A one-dimensional cluster A₄B₂ with contact forces

The real line holds four bosons A of mass 4 and two bosons B of mass 9. H = Σpᵢ²/2mᵢ + Σgᵢⱼδ(xᵢ − xⱼ) over 15 pairs (ħ = 1), where g(AA) = −2, g(AB) = −1 and g(BB) = 1. Is A₄B₂ stable, and where is the bottom E of its spectrum?

Decimal bounds, including those on the margin of stability, are rounded outwards (lower ones down, upper ones up). Percentages come from the printed bounds.

A pair of reduced mass μ has the cusp exp(−κ|x|), with κ = −μg: κ(AA) = 2 × 2 = 4, κ(AB) = 1 × 36/13 = 36/13 and κ(BB) = −1 × 9/2 = −9/2. So A₂ is bound at −½ × 4 × 2 = −4 and AB is bound at −½ × 36/13 × 1 = −18/13.

Hall–Post: the internal kinetic energy is the sum of the pairs' relative ones with weights (mᵢ + mⱼ)/34, and each weight divides that pair's energy. Dropping the BB repulsion leaves E ≥ −6 × 4/(4/17) − 8 × (18/13)/(13/34) = −22134/169 ≥ −130.9705.

Barta: E is at least the least Hψ/ψ of any positive ψ. The product ψ of the 15 cusps cancels every δ, and decays in each gap at the rate a = Σκ of the pairs spanning it. With vᵢ = −∂ᵢ ln ψ/mᵢ, the nine orderings up to reflection have
ordering | a | v | Hψ/ψ = −Σ½mv² | probability
AAAABB | 228/13, 352/13, 372/13, 288/13, 171/26 | −57/13, −31/13, −5/13, 21/13, 45/26, 19/26 | −48145/676 | 0.0955
AAABAB | 228/13, 352/13, 372/13, 483/26, 171/26 | −57/13, −31/13, −5/13, 29/26, 3, 19/26 | −51457/676 | 0.1139
AAABBA | 228/13, 352/13, 372/13, 483/26, 228/13 | −57/13, −31/13, −5/13, 29/26, 3/26, 57/13 | −63697/676 | 0.0427
AABAAB | 228/13, 352/13, 587/26, 483/26, 171/26 | −57/13, −31/13, 1/2, 1, 3, 19/26 | −49585/676 | 0.1444
AABABA | 228/13, 352/13, 587/26, 483/26, 228/13 | −57/13, −31/13, 1/2, 1, 3/26, 57/13 | −61825/676 | 0.0542
AABBAA | 228/13, 352/13, 587/26, 352/13, 228/13 | −57/13, −31/13, 1/2, −1/2, 31/13, 57/13 | −68881/676 | 0.0186
ABAAAB | 228/13, 483/26, 587/26, 483/26, 171/26 | −57/13, −3/26, −1, 1, 3, 19/26 | −42529/676 | 0.2105
ABAABA | 228/13, 483/26, 587/26, 483/26, 228/13 | −57/13, −3/26, −1, 1, 3/26, 57/13 | −4213/52 | 0.0395
BAAAAB | 171/26, 483/26, 587/26, 483/26, 171/26 | −19/26, −3, −1, 1, 3, 19/26 | −30289/676 | 0.2807
The least value, in AABBAA, proves E ≥ −68881/676 ≥ −101.8950. The probabilities go as 1/Πa, halved for AABBAA, ABAABA and BAAAAB with no separate mirror image, and averaging with their unrounded values gives E ≤ −65.9596.

The v need not be a gradient. Squaring ∂ᵢ + mᵢvᵢ proves E ≥ −max Σ½mv² whenever the separation speeds of two neighbours, before and after their exchange, add up to at least −2g: 4 for AA, 2 for AB and −2 for BB. The optimum rounds to this, with v reversed and negated in mirror images.
ordering | v | Σ½mv²
AAAABB | −4.42, −2.42, −0.42, 1.58, 1.76, 0.76 | 72.6696
AAABAB | −4.37, −2.37, −0.37, 0.73, 2.55, 1.3 | 72.70945
AAABBA | −4.14, −2.14, −0.14, 1.16, 0.16, 3.41 | 72.9042
AABAAB | −4.25, −2.25, −0.17, 0.73, 2.73, 1.52 | 72.74845
AABABA | −4.07, −2.07, 0.14, 0.84, 0.55, 3.76 | 72.83545
AABBAA | −3.79, −1.79, 0.5, −0.5, 1.79, 3.79 | 72.5228
ABAAAB | −4.13, −1.04, −1.12, 0.88, 2.88, 1.7 | 72.6324
ABAABA | −3.97, −0.79, −1, 1, 0.79, 3.97 | 72.6605
BAAAAB | −1.91, −3, −1, 1, 3, 1.91 | 72.8329
In ABAAAB, for instance, AB has 3.09 − 1.09 = 2 with BAAAAB, BA has −0.08 + 2.08 = 2 with AABAAB, AA has 2 × 2 = 4 and AB has −1.18 + 3.18 = 2 with ABAABA. Hence E ≥ −72.9042.

For an upper bound, let the rate in a gap depend freely on the two groups that it separates: a = 16.7 for A–A₃B₂, 12.1 for B–A₄B, 26.4 for A₂–A₂B₂, 22.8 for AB–A₃B, 24.4 for B₂–A₄, 29 for A₃–AB₂ and 26.4 for A₂B–A₂B.
ordering | probability | v | Σ½mv² | contacts Σga
AAAABB | 0.1245 | −4.175, −2.425, −0.65, 1.15, 41/30, 121/90 | 66.65 | −33.4 − 52.8 − 58 − 24.4 + 12.1 = −156.5
AAABAB | 0.1332 | −4.175, −2.425, −0.65, 31/45, 2.675, 121/90 | 72.05 | −33.4 − 52.8 − 29 − 22.8 − 12.1 = −150.1
AAABBA | 0.0965 | −4.175, −2.425, −0.65, 31/45, 61/90, 4.175 | 86.53 | −33.4 − 52.8 − 29 + 22.8 − 16.7 = −109.1
AABAAB | 0.1463 | −4.175, −2.425, 0, 0.9, 2.675, 121/90 | 70.69 | −33.4 − 26.4 − 26.4 − 45.6 − 12.1 = −143.9
AABABA | 0.1060 | −4.175, −2.425, 0, 0.9, 61/90, 4.175 | 85.17 | −33.4 − 26.4 − 26.4 − 22.8 − 16.7 = −125.7
AABBAA | 0.0458 | −4.175, −2.425, 0, 0, 2.425, 4.175 | 93.25 | −33.4 − 26.4 + 26.4 − 26.4 − 33.4 = −93.2
ABAAAB | 0.1694 | −4.175, −61/90, −0.9, 0.9, 2.675, 121/90 | 62.61 | −16.7 − 22.8 − 52.8 − 45.6 − 12.1 = −150
ABAABA | 0.0614 | −4.175, −61/90, −0.9, 0.9, 61/90, 4.175 | 77.10 | −16.7 − 22.8 − 52.8 − 22.8 − 16.7 = −131.8
BAAAAB | 0.1169 | −121/90, −2.675, −0.9, 0.9, 2.675, 121/90 | 48.13 | −12.1 − 45.6 − 52.8 − 45.6 − 12.1 = −168.2
The unrounded entries give E ≤ −70.9650, and sums of 3, 8 and 24 such functions, which lack in–out correlation between identical particles, give −71.3603, −71.4974 and −71.6122 (1.4 s).

Against E ≤ −71.6122, relative gaps are 83% for Hall–Post, 42% for Barta and 1.6% for the unrounded v, whose bound is −72.7323 (30 ms). Dropping the BB repulsion lowers that to −77.630. Uncertified, the optimum's multipliers (and the trial state) give probability 0.143 (0.159) to ABAAAB, 0.143 (0.149) to AABAAB and 0.138 (0.141) to AAABAB, the trial state's three likeliest orderings, while ⟨δ⟩ is 7.84 (7.77) for AA, 6.89 (6.80) for AB and 3.73 (4.48) for BB.

The same bound on the fragments gives thresholds of at least −58.0000 for B + A₄B, −40 for B₂ + A₄, at least −34.6411 for A + A₃B₂, at least −27.7696 for AB + A₃B, at least −18.8574 for A₃ + AB₂, at least −17.6934 for A₂B + A₂B and at least −16.8260 for A₂ + A₂B₂. So A₄B₂ is stable, by at least 13.6122, or about 19% of |E|.